Enclosing the natural occupation numbers of HSP

HSP lies in the yz plane, with z pointing from S to P and H on the +y side. It has S–H = 1.39 Å, S–P = 1.99 Å and ∠HSP = 108°. Ĥ is the Coulomb Hamiltonian of 12 electrons (20 more are frozen) in 9 orbitals: 9a′² 10a′² 11a′² 12a′² 3a″² 13a′² of Hartree–Fock (RHF) in cc-pVDZ, and the 3 virtual combinations closest to the STO-3G space. Its rounded integrals define a finite-basis problem, not the continuum one. Energies are in mEh, with totals counted from E(RHF) = −738.797 Eh. The Fock levels are 9a′ −1023 (71% on S), 10a′ −732 (55% on P), 11a′ −551 (55% on S), 12a′ −448 (51% on S), 3a″ −429 (85% on S), 13a′ −301 (89% on P), 4a″ 92 (85% on P), 14a′ 333 (52% on P) and 15a′ 370 (50% on S). Percentages are uncertified weights of orbitals on atoms and, below, of vectors in excitations i → a of the RHF determinant (only the largest are listed).

ψ is the lowest of 1316 ¹A′ states (in Cs), and n₁ ≥ … ≥ n₉ are the eigenvalues of its spin-summed one-electron density matrix. Given sharp floors L under its energy and β under the next level, bound them from the energies E and occupations of trial states φ: configuration interaction truncated by excitation rank. Bounds are rounded outwards. Widths are taken from the printed bounds; other table entries, intermediate steps and diagnostics use unrounded values.

As an exception, sums of occupations come from their rounded bounds. The margin (±) from Weyl's inequality is rounded up.

The second ¹A′ level (93% 13a′² → 4a″²), rounded down, is β = 138. A verified Cholesky factorization of Ĥ − β plus a rank-one term proves that only ψ lies below it (this step needs the whole matrix, and is not timed below). A converged Temple bound gives L ≈ −59.2951. By Eckart, the angle between φ and ψ has sin²θ ≤ (E − L)/(β − L). Half of any orbital's occupation is a probability, sin²α, and no measurement separates two states by more than their angle, so α moves by at most θ. By min–max this holds for each n_k.

CISD lies 3.2900 above L, so θ ≤ arcsin √(3.2900/197.295) ≈ 0.1295. Its n₇ = 0.0412 has α = 0.1440, so ψ's lies between 2 sin²(0.1440 − θ) and 2 sin²(0.1440 + θ), in [0.0004, 0.1460]. Its n₆ = 1.9736 has α = 1.4556, so ψ's lies between 2 sin²(1.4556 − θ) and 2, in [1.882, 2]. Weyl's inequality with the trace distance gives only n₇ = 0.0412 ± 0.259, which does not even prove it positive. The last column divides by the uncertified true n₇ = 0.0513.
φ | dimension | ms to find φ | E − L | θ ≤ | true θ (uncertified) | n₆ of φ | of ψ | n₇ of φ | of ψ | width/n₇
RHF | 1 | <0.1 | 59.3 | 0.581 | 0.25 | 2 | [1.398, 2] | 0 | [0, 0.602] | 12
CISD | 106 | 0.8 | 3.29 | 0.130 | 0.047 | 1.9736 | [1.882, 2] | 0.0412 | [0.0004, 0.1460] | 2.8
CISDT | 396 | 7 | 1.74 | 0.0940 | 0.031 | 1.9721 | [1.911, 1.999] | 0.0466 | [0.007, 0.120] | 2.2
CISDTQ | 891 | 72 | 0.0639 | 0.0180 | 0.0049 | 1.9698 | [1.960, 1.978] | 0.0510 | [0.040, 0.063] | 0.45
CISDTQ5 | 1216 | 180 | 0.00828 | 0.00648 | 0.0016 | 1.9697 | [1.9664, 1.9728] | 0.0513 | [0.0472, 0.0555] | 0.16

With CISDTQ5's θ ≤ 0.00648:
occupation | φ's natural orbital | in φ | α | in ψ
n₁ | 71% 9a′ | 1.9978 | 1.5379 | [1.9968, 1.9987]
n₂ | 69% 13a′ | 1.9893 | 1.4975 | [1.9873, 1.9911]
n₃ | 74% 10a′ | 1.9847 | 1.4831 | [1.9823, 1.9869]
n₄ | 35% 12a′ | 1.9741 | 1.4567 | [1.9710, 1.9770]
n₅ | 100% 3a″ | 1.9708 | 1.4497 | [1.9676, 1.9739]
n₆ | 48% 11a′ | 1.9697 | 1.4473 | [1.9664, 1.9728]
n₇ | 100% 4a″ | 0.0513 | 0.1608 | [0.0472, 0.0555]
n₈ | 73% 15a′ | 0.0335 | 0.1298 | [0.0302, 0.0370]
n₉ | 73% 14a′ | 0.0289 | 0.1205 | [0.0258, 0.0321]

The weak occupations, from n₇ on, add up to [0.103, 0.125], while 12 less the others gives [0.099, 0.129]. Between 0.02 and 1.98, a common rule for choosing active orbitals, lie n₄ to n₉, and provably no others. Lowering L by 0.1 would widen n₇ to [0.037, 0.068], by 1 to [0.015, 0.106] and by 10 to [0, 0.279].

Varying S–P, with new orbitals, CISDTQ5 gives:
S–P | E − L | β − L | θ ≤ | n₆ of φ | of ψ | n₇ of φ | of ψ
1.70 Å | 0.00579 | 275 | 0.00459 | 1.9725 (13a′) | [1.9703, 1.9747] | 0.0426 (4a″) | [0.0400, 0.0454]
1.99 Å | 0.00828 | 197 | 0.00648 | 1.9697 (11a′) | [1.9664, 1.9728] | 0.0513 (4a″) | [0.0472, 0.0555]
2.30 Å | 0.0136 | 150 | 0.00955 | 1.9528 (12a′) | [1.946, 1.959] | 0.0597 (4a″) | [0.053, 0.067]
2.70 Å | 0.0311 | 116 | 0.0164 | 1.9086 (12a′) | [1.894, 1.922] | 0.0973 (14a′) | [0.083, 0.112]
3.20 Å | 0.0700 | 74 | 0.0309 | 1.8045 (13a′) | [1.766, 1.840] | 0.2011 (14a′) | [0.165, 0.240]